Frustration among ten commuting Pauli strings on four qubits

Each site has a spin ½ with Pauli matrices X, Y, Z, and a string is a product of these. Using the relations among its commuting terms, find the lowest eigenvalue E₀ of
  (a) H = −2Z₁X₂ + X₃Y₄ + 2Y₁Y₂X₃ − 2X₁Z₂Y₄ − Z₁Y₃X₄ + Z₁Z₃Z₄ + 2X₂Z₃Z₄ + 2X₁Y₂Y₃Z₄ + X₁Y₂Z₃X₄ + 2Y₁Z₂Y₃Z₄
  (b) H = −5X₁Z₂ + 5X₃X₄ − 2Z₁X₂X₃ − 3Y₁Y₂X₃ − 5Z₁X₂X₄ − 5Y₁Y₂X₄ − 4X₁Z₃Z₄ − 3Z₂Y₃Y₄ + 5X₁Z₂X₃X₄ + 4Z₁Y₂Y₃Z₄
  (c) H = X₁Z₂ + X₃X₄ + Z₁X₂X₃ − Y₁Y₂X₃ + Z₁X₂X₄ − X₁Y₃Y₄ + X₁Z₃Z₄ − Z₂Z₃Z₄ − Z₂Y₃Y₄ − Y₁X₂Z₃Y₄
  (d) H = 2Z₁X₂ − Z₃Z₄ − 2X₁Z₂Z₃ − Y₁Y₂Z₃ − 2X₁Z₂Z₄ − Y₁Y₂Z₄ − 2Z₁Y₃Y₄ − 2X₂Y₃Y₄ − 2X₂X₃X₄ − Y₁Z₂X₃Y₄

(a) Give each string the sign that H favours: g₁ = Z₁X₂, g₂ = −X₃Y₄, g₃ = −Y₁Y₂X₃, g₄ = X₁Z₂Y₄, g₅ = Z₁Y₃X₄, g₆ = −Z₁Z₃Z₄, g₇ = −X₂Z₃Z₄, g₈ = −X₁Y₂Y₃Z₄, g₉ = −X₁Y₂Z₃X₄, g₁₀ = −Y₁Z₂Y₃Z₄. With the projectors uₖ = (1 − gₖ)/2,
  H = −16 + 4u₁ + 2u₂ + 4u₃ + 4u₄ + 2u₅ + 2u₆ + 4u₇ + 4u₈ + 2u₉ + 4u₁₀.

Where a product is −1, at least one factor is −1. Among the frustrated products are
  g₁g₈g₁₀ = (Y₁Z₂Y₃Z₄)(−Y₁Z₂Y₃Z₄) = −1, so u₁ + u₈ + u₁₀ ≥ 1
  g₄g₇g₉ = (X₁Y₂Z₃X₄)(−X₁Y₂Z₃X₄) = −1, so u₄ + u₇ + u₉ ≥ 1
With weights 4 and 2 they add up to 4u₁ + 2u₄ + 2u₇ + 4u₈ + 2u₉ + 4u₁₀ ≥ 6. No coefficient exceeds H's, so E₀ ≥ −16 + 6 = −10.

The strings g₁, g₂, g₃ and g₅ are independent, so some state has g₁ = g₂ = g₃ = g₅ = 1. In it
  g₄ = g₁g₂g₃ = 1
  g₆ = g₂g₅ = 1
  g₇ = g₁g₂g₅ = 1
  g₈ = −g₂g₃g₅ = −1
  g₉ = −g₃g₅ = −1
  g₁₀ = g₁g₂g₃g₅ = 1
It pays for g₈ and g₉, and has energy −16 + 4 + 2 = −10. The bounds meet, so E₀ = −10.

(b) Let g₁ = X₁Z₂, g₂ = −X₃X₄, g₃ = Z₁X₂X₃, g₄ = Y₁Y₂X₃, g₅ = Z₁X₂X₄, g₆ = Y₁Y₂X₄, g₇ = X₁Z₃Z₄, g₈ = Z₂Y₃Y₄, g₉ = −X₁Z₂X₃X₄, g₁₀ = −Z₁Y₂Y₃Z₄. Then
  H = −41 + 10u₁ + 10u₂ + 4u₃ + 6u₄ + 10u₅ + 10u₆ + 8u₇ + 6u₈ + 10u₉ + 8u₁₀.

Among the frustrated products are
  g₂g₄g₆ = (−Y₁Y₂X₄)(Y₁Y₂X₄) = −1, so u₂ + u₄ + u₆ ≥ 1
  g₃g₆g₉ = (X₁Z₂X₃X₄)(−X₁Z₂X₃X₄) = −1, so u₃ + u₆ + u₉ ≥ 1
  g₄g₅g₉ = (X₁Z₂X₃X₄)(−X₁Z₂X₃X₄) = −1, so u₄ + u₅ + u₉ ≥ 1
  g₅g₈g₁₀ = (Z₁Y₂Y₃Z₄)(−Z₁Y₂Y₃Z₄) = −1, so u₅ + u₈ + u₁₀ ≥ 1
  g₅g₇g₉g₁₀ = (Y₁X₂Z₃Y₄)(−X₁Z₂X₃X₄)(−Z₁Y₂Y₃Z₄) = (Z₁Y₂Y₃Z₄)(−Z₁Y₂Y₃Z₄) = −1, so u₅ + u₇ + u₉ + u₁₀ ≥ 1
With weights 4, 4, 2, 6 and 2 they add up to 4u₂ + 4u₃ + 6u₄ + 10u₅ + 8u₆ + 2u₇ + 6u₈ + 8u₉ + 8u₁₀ ≥ 18, so E₀ ≥ −41 + 18 = −23.

The strings g₁, g₂, g₃ and g₇ are independent, so some state has g₁ = g₂ = g₇ = 1, g₃ = −1. In it
  g₄ = g₁g₃ = −1
  g₅ = −g₂g₃ = 1
  g₆ = −g₁g₂g₃ = 1
  g₈ = g₁g₂g₇ = 1
  g₉ = g₁g₂ = 1
  g₁₀ = g₁g₃g₇ = −1
It pays for g₃, g₄ and g₁₀, and has energy −41 + 4 + 6 + 8 = −23. The bounds meet, so E₀ = −23.

(c) Let g₁ = −X₁Z₂, g₂ = −X₃X₄, g₃ = −Z₁X₂X₃, g₄ = Y₁Y₂X₃, g₅ = −Z₁X₂X₄, g₆ = X₁Y₃Y₄, g₇ = −X₁Z₃Z₄, g₈ = Z₂Z₃Z₄, g₉ = Z₂Y₃Y₄, g₁₀ = Y₁X₂Z₃Y₄. Then
  H = −10 + 2u₁ + 2u₂ + 2u₃ + 2u₄ + 2u₅ + 2u₆ + 2u₇ + 2u₈ + 2u₉ + 2u₁₀.

Among the frustrated products are
  g₂g₆g₇ = (X₁Z₃Z₄)(−X₁Z₃Z₄) = −1, so u₂ + u₆ + u₇ ≥ 1
  g₄g₉g₁₀ = (−Y₁X₂Z₃Y₄)(Y₁X₂Z₃Y₄) = −1, so u₄ + u₉ + u₁₀ ≥ 1
With weights 2 and 2 they add up to 2u₂ + 2u₄ + 2u₆ + 2u₇ + 2u₉ + 2u₁₀ ≥ 4, so E₀ ≥ −10 + 4 = −6.

The strings g₁, g₂, g₃ and g₆ are independent, so some state has g₁ = g₃ = g₆ = 1, g₂ = −1. In it
  g₄ = g₁g₃ = 1
  g₅ = −g₂g₃ = 1
  g₇ = −g₂g₆ = 1
  g₈ = −g₁g₂g₆ = 1
  g₉ = −g₁g₆ = −1
  g₁₀ = g₃g₆ = 1
It pays for g₂ and g₉, and has energy −10 + 2 + 2 = −6. The bounds meet, so E₀ = −6.

(d) Let g₁ = −Z₁X₂, g₂ = Z₃Z₄, g₃ = X₁Z₂Z₃, g₄ = Y₁Y₂Z₃, g₅ = X₁Z₂Z₄, g₆ = Y₁Y₂Z₄, g₇ = Z₁Y₃Y₄, g₈ = X₂Y₃Y₄, g₉ = X₂X₃X₄, g₁₀ = Y₁Z₂X₃Y₄. Then
  H = −16 + 4u₁ + 2u₂ + 4u₃ + 2u₄ + 4u₅ + 2u₆ + 4u₇ + 4u₈ + 4u₉ + 2u₁₀.

Among the frustrated products are
  g₁g₃g₄ = (−Y₁Y₂Z₃)(Y₁Y₂Z₃) = −1, so u₁ + u₃ + u₄ ≥ 1
  g₁g₅g₆ = (−Y₁Y₂Z₄)(Y₁Y₂Z₄) = −1, so u₁ + u₅ + u₆ ≥ 1
  g₁g₇g₈ = (−X₂Y₃Y₄)(X₂Y₃Y₄) = −1, so u₁ + u₇ + u₈ ≥ 1
  g₂g₈g₉ = (−X₂X₃X₄)(X₂X₃X₄) = −1, so u₂ + u₈ + u₉ ≥ 1
  g₃g₇g₁₀ = (−Y₁Z₂X₃Y₄)(Y₁Z₂X₃Y₄) = −1, so u₃ + u₇ + u₁₀ ≥ 1
  g₃g₅g₈g₉ = (Z₃Z₄)(X₂Y₃Y₄)(X₂X₃X₄) = (−X₂X₃X₄)(X₂X₃X₄) = −1, so u₃ + u₅ + u₈ + u₉ ≥ 1
  g₄g₅g₇g₉ = (Z₁X₂Z₃Z₄)(Z₁Y₃Y₄)(X₂X₃X₄) = (−X₂X₃X₄)(X₂X₃X₄) = −1, so u₄ + u₅ + u₇ + u₉ ≥ 1
With weights 1, 2, 1, 2, 2, 1 and 1 they add up to 4u₁ + 2u₂ + 4u₃ + 2u₄ + 4u₅ + 2u₆ + 4u₇ + 4u₈ + 4u₉ + 2u₁₀ ≥ 10, so E₀ ≥ −16 + 10 = −6.

The strings g₁, g₂, g₃ and g₇ are independent, so some state has g₁ = g₂ = g₃ = g₇ = 1. In it
  g₄ = −g₁g₃ = −1
  g₅ = g₂g₃ = 1
  g₆ = −g₁g₂g₃ = −1
  g₈ = −g₁g₇ = −1
  g₉ = g₁g₂g₇ = 1
  g₁₀ = −g₃g₇ = −1
It pays for g₄, g₆, g₈ and g₁₀, and has energy −16 + 2 + 2 + 4 + 2 = −6. The bounds meet, so E₀ = −6.